Ground-state bootstrap of a double well coupled to two harmonic modes

On the whole of ℝ³, with ħ = 1, H = ½(p_x² + p_y² + p_z²) + V and
  V = 0.5(x² − 2)² + 0.25(y − x/2)² + (z − y)².
Bound the ground energy E₀ on both sides.

Bounds, including derived ones, are rounded outwards (lower ones down, upper ones up). Widths and growth factors come from the printed numbers, and keep two significant digits.

Expanded, V = 0.5x⁴ − 1.9375x² − 0.25xy + 1.25y² − 2yz + z² + 2. The ground state is invariant under (x, y, z) → (−x, −y, −z). The partial derivatives of V are
  V_x = 2x³ − 3.875x − 0.25y
  V_y = −0.25x + 2.5y − 2z
  V_z = −2y + 2z
Stationarity, ⟨[H, O]⟩ = 0, gives
  O = xp_x: ⟨p_x²⟩ = 2⟨x⁴⟩ − 3.875⟨x²⟩ − 0.25⟨xy⟩
  O = yp_y: ⟨p_y²⟩ = −0.25⟨xy⟩ + 2.5⟨y²⟩ − 2⟨yz⟩
  O = zp_z: ⟨p_z²⟩ = −2⟨yz⟩ + 2⟨z²⟩
  O = xp_y − yp_x: −2⟨x³y⟩ − 0.25⟨x²⟩ + 6.375⟨xy⟩ − 2⟨xz⟩ + 0.25⟨y²⟩ = 0
  O = xp_z − zp_x: −2⟨x³z⟩ − 2⟨xy⟩ + 5.875⟨xz⟩ + 0.25⟨yz⟩ = 0
So E₀ = ⟨ε⟩, with ε = 1.5x⁴ − 3.875x² − 0.5xy + 2.5y² − 4yz + 2z² + 2.

Every state has ⟨O†O⟩ ≥ 0, and the ground state also has ⟨O†[H, O]⟩ ≥ 0, as O cannot lower its energy. For O = ∂_x + W, with a polynomial W, these are ⟨P⟩ ≥ 0 and ⟨N⟩ ≥ 0, where
  P = xV_x + W² − W_x, N = ½V_xx − 2WV_x + 0.5|∇W|², and likewise in the other variables.

From below:
  O = ∂_x + 0.3x − 0.2y − 0.1z: P₁ = 2x⁴ − 3.785x² − 0.37xy − 0.06xz + 0.04y² + 0.04yz + 0.01z² − 0.3
  O = ∂_y − 0.2x + 1.3y − 0.8z: P₂ = 0.04x² − 0.77xy + 0.32xz + 4.19y² − 4.08yz + 0.64z² − 1.3
  O = ∂_z − 0.1x − 0.8y + 1.1z: P₃ = 0.01x² + 0.16xy − 0.22xz + 0.64y² − 3.76yz + 3.21z² − 1.1
  ε − 0.5P₁ − 0.5P₂ − 0.5P₃ = 0.5x⁴ − 2.0075x² − 0.01xy − 0.02xz + 0.065y² − 0.1yz + 0.07z² + 3.35
This equals 1.3 + Σ vᵀGv, where the positive pivots of G's Gaussian elimination show that it is a sum of squares:
  v = (x², 1), G = [0.5, −1.00825; −1.00825, 2.05], pivots ≈ 0.50, 0.017
  v = (z, y, x), G = [0.07, −0.05, −0.01; −0.05, 0.065, −0.005; −0.01, −0.005, 0.009], pivots ≈ 0.070, 0.029, 0.0025
Hence E₀ ≥ 1.3.

Give weight 1 to x and weight 2 to y, z and each momentum. Both conditions, for all O up to a total weight, and stationarity, for products of two such O, form a semidefinite program in the moments. Its least and greatest ⟨H⟩ bound E₀, and its duals are checked exactly. The width between the bounds is relative to the zero-point energy, E₀ − min V ≈ 2.45.

constraints | free moments | lower | upper | width | seconds
⟨V⟩ with position moments only | 7 | 0 | none | — | 0.02
weight 2, without ⟨O†[H, O]⟩ ≥ 0 | 6 | 1.37 | none | — | 0.02
weight 2 (8 operators) | 6 | 1.37 | 2.85 | 0.60 | 0.05
weight 3 (14 operators) | 15 | 2.32 | 2.85 | 0.22 | 0.08
weight 4 (35 operators) | 31 | 2.44652 | 2.472 | 0.010 | 0.5
weight 5 (56 operators) | 69 | 2.4473250 | 2.447405 | 3.3×10⁻⁵ | 2
weight 6 (112 operators) | 107 | 2.44733110 | 2.44733112 | 8.2×10⁻⁹ | 21

Trial states give E₀ ≤ 2.73 (Hartree product) and E₀ ≤ 2.4473384 (24 oscillator states a variable). The bootstrap's upper bound passes the first at weight 4.

With constraints left out at weight 5, each bound's distance from the opposite end of the best interval, [2.44733110, 2.44733112], grows by the factor in brackets:

restriction | lower | upper
no O above weight 2 mixes variables | 2.4427 (×760) | 2.517 (×940)
no O above weight 2 mixes three variables | 2.447302 (×4.8) | 2.44765 (×4.3)
⟨O†O⟩ only without momenta | 2.44712 (×34) | 2.4527 (×73)
⟨O†[H, O]⟩ ≥ 0 only to weight 4, stationarity kept | 2.44652 (×130) | 2.472 (×330)
no O of weight 5 acts on x | 2.44652 (×130) | 2.472 (×330)

The same constraints bound other means. The further columns are uncertified.

mean of | certified at weight 5 | a loose optimum at weight 2, without ⟨O†[H, O]⟩ ≥ 0 | Hartree product state
x² | [1.38920, 1.38935] | 2.02 | 1.37
y² | [0.79388, 0.79401] | 0.89 | 0.43
z² | [0.88450, 0.88464] | 0.98 | 0.46
xy | [0.48025, 0.48045] | 0.71 | 0.22
yz | [0.59382, 0.59396] | 0.69 | 0.11
xz | [0.46266, 0.46287] | 0.68 | 0.22
x⁴ | [3.12811, 3.12856] | 4.10 | 3.07
p_x² | [0.75301, 0.75331] | 0.18 | 0.76

The covariance of x and y is in [0.48025, 0.48045], so they are correlated. O = x + 0.34y + 0.35z − 0.11x³ has zero mean, ⟨O[H, O]⟩ ≤ 0.331 and ⟨O²⟩ ≥ 1.6524, so E₁ − E₀ ≤ 0.201 (diagonalization gives 0.174). The variance of z is at least 0.884, so the dipole sum rule makes its polarizability at least 4 × 0.884² ≥ 3.125.